Delsarte–Yudin and Cohn–Woo three-point bounds for 16 axes on ℝP³ with the Coulomb repulsion 1/r

N = 16 undirected axes in ℝ⁴ act as classical particles. Two at an angle θ have the distance r = sin θ. (As unit quaternions they are orientations of a rigid body, and θ is half the rotation angle.) The energy E sums 1/r over all 120 pairs, and E₀ is its minimum.

Bounds are rounded outwards (lower ones down, upper ones up). The percentages that pairs and triples leave or close come from the printed bounds, and shares of the slack are rounded so that they add up.

With t = cos²θ, a pair has f(t) = 1/(1 − t)^(1/2). The zonal polynomials of ℝP³ are P₁ = (4t − 1)/3, P₂ = (16t² − 12t + 1)/5, P₃ = (64t³ − 80t² + 24t − 1)/7, P₄ = (256t⁴ − 448t³ + 240t² − 40t + 1)/9, … By the addition theorem, each structure factor S_k = 1 + (1/8) Σ_pairs P_k(t) is a sum of squares. For h = Σ c_k P_k,
E = 128 c₀ − 8 h(1) + Σ_pairs (f − h) + 8 Σ_(k≥1) c_k S_k,
so E₀ ≥ 128 c₀ − 8 h(1) if h ≤ f and c₁, c₂, … ≥ 0.

Where should h touch f? The uniform moments are ⟨t^j⟩ = 1/4, 1/8, 5/64, … If S₁ to S_m vanished, a particle's 15 partners would have Σ t^j = 16⟨t^j⟩ − 1 = 3, 1, 1/4, … up to j = m. Rule m, the Gauss or Radau quadrature for these sums, puts w partners at each root t of a polynomial. As f's derivatives are nonnegative, its Hermite interpolant there is an h ≤ f. Each has c_k ≥ 0, and proves E₀ ≥ 8 Σ w f. The last column is the rule's own 1 + Σ w P_(m+1)(t), which no real configuration can make negative. All entries are calculated from the unrounded t and w.
m | polynomial | t (w) | f(t) | lower bound | S_(m+1)
1 | 5t − 1 | 1/5 (15) | 1.118 | 134.16 | −1.3
2 | t(3t − 1) | 0 (6), 1/3 (9) | 1.000, 1.225 | 136.181 | 0.76
At m = 3, 24t² − 3t − 1 has a root outside (0, 1). Rule 2 has S₄ = 2.6, S₅ = −0.43, S₆ = 1.3, S₇ = 1.3, S₈ = 1.0. Imposing S_k ≥ 0 up to k = 14 gives 136.224.

For an explicit h of degree 2, round the nodes to 0, 0.3, 0.3 (doubled where h is tangent). Calculated unrounded and shown to 5 decimals, f's divided differences are
order 0: 1, 1.19523, 1.19523
order 1: 0.65076, 0.85373
order 2: 0.67658
h = 1 + 0.65076t + 0.67658t(t − 0.3)
= 1 + 0.44779t + 0.67658t²
= 1.19652 + 0.71642 P₁ + 0.21143 P₂.
Here f − h = t(t − 0.3)² f⁽³⁾(ξ)/6 ≥ 0, h(1) = 2.1244 and E₀ ≥ 136.15.

Could real particles follow rule 2? Call its shells A, B. The polynomials ℓ_a = Σ ℓ_ak P_k that are 1 on shell a and 0 on the others are 0.25 − 2.25 P₁, 0.75 + 2.25 P₁. Sums of their products would be uniform averages, so a pair in shell c, at t, would carry 16 Σ ℓ_ak ℓ_bk P_k(t)/n_k − ℓ_a(1)δ_bc − ℓ_b(1)δ_ac triangles with the other sides a and b, where n_k = 1, 9 counts harmonics. The table uses the unrounded t and ℓ.
ab on c | Gram determinant (best signs) | count
AA on A | 1 | 2
AB on A | 0.667 | 3
BB on A | 0.333 | 6
AA on B | 0.667 | 2
AB on B | 0.333 | 4
BB on B | 0.385 | 4
The counts show no obstruction.

For three distinct particles x, y, z let u = x·y, v = x·z, p = y·z − uv and q = (1 − u²)(1 − v²). The zonal polynomials of the azimuths about x become Q₀ = 1, Q₁ = p, Q₂ = (3p² − q)/2, Q₃ = (5p³ − 3pq)/2, Q₄ = (35p⁴ − 30p²q + 3q²)/8, Q₅ = (63p⁵ − 70p³q + 15pq²)/8, … Averaged over triples, for i, j of the parity of k, M_k[i, j] = 14⟨u^i v^j Q_k⟩ + ⟨u^(i+j) (1 − u²)^k⟩ is positive semidefinite, by the same addition theorem, and the Gram determinant requires q ≥ p². A semidefinite program adds this up to total degree D, and interval arithmetic verifies its bound.
D | moments | nearest shells t (w) with w > 0.06, uncertified | lower bound | seconds
8 | 14 | 0.01 (6.5), 0.34 (8.5) | no gain | 0.3
12 | 33 | 0 (4.7), 0.06 (2), 0.34 (8.1), 0.44 (0.2) | 136.249 | 0.3
16 | 63 | 1×10⁻⁵ (3.8), 0.06 (3.2), 0.29 (0.8), 0.36 (7.2) | 136.294 | 1.0
20 | 107 | 6×10⁻⁵ (4.1), 0.06 (2.3), 0.11 (0.8), 0.35 (7.4), 0.41 (0.4) | 136.298 | 10
24 | 168 | 0.0008 (4), 0.03 (0.9), 0.09 (2.3), 0.36 (7.8) | no gain | 37

The best of 1000 numerical descents has, numerically, 6 kinds of site (4 + 4 + 4 + 2 + 1 + 1), with t from 0 to 0.447. Its verified energy gives 136.298 ≤ E₀ ≤ 136.439. Random positions average 152.79, so the correlation energy (the amount that the upper bound saves) is 16.35. Pairs alone leave 1.3% of the correlation energy. Triples close 0% of that at D = 8, 11.6% at D = 12, 32.6% at D = 16, 34.4% at D = 20 and 34.4% at D = 24, leaving 0.86%.

At D = 16 the gain over pairs (uncertified) falls to 95% without q ≥ p², 17% without M₁, 11% without M₂, 9% without M₃, 78% without M₄ and 51% without M₅. It stays above 95% without M₀. These tests don't cover the other constraints. At D = 24, S₁ to S₆ are 0.00016, 0.012, 0.90, 2.1, 0.25, 0.80 in the relaxed optimum and 0.00090, 0.051, 0.90, 2.0, 0.37, 0.85 in the trial. On the trial, the certificate's slack comes from M₂ (53%), M₅ (15%), M₃ (11%), M₄ (10%) and smaller terms (11%). No pair's slack can exceed the gap, so interval bounds on it show that a ground state has every r ≥ 0.27.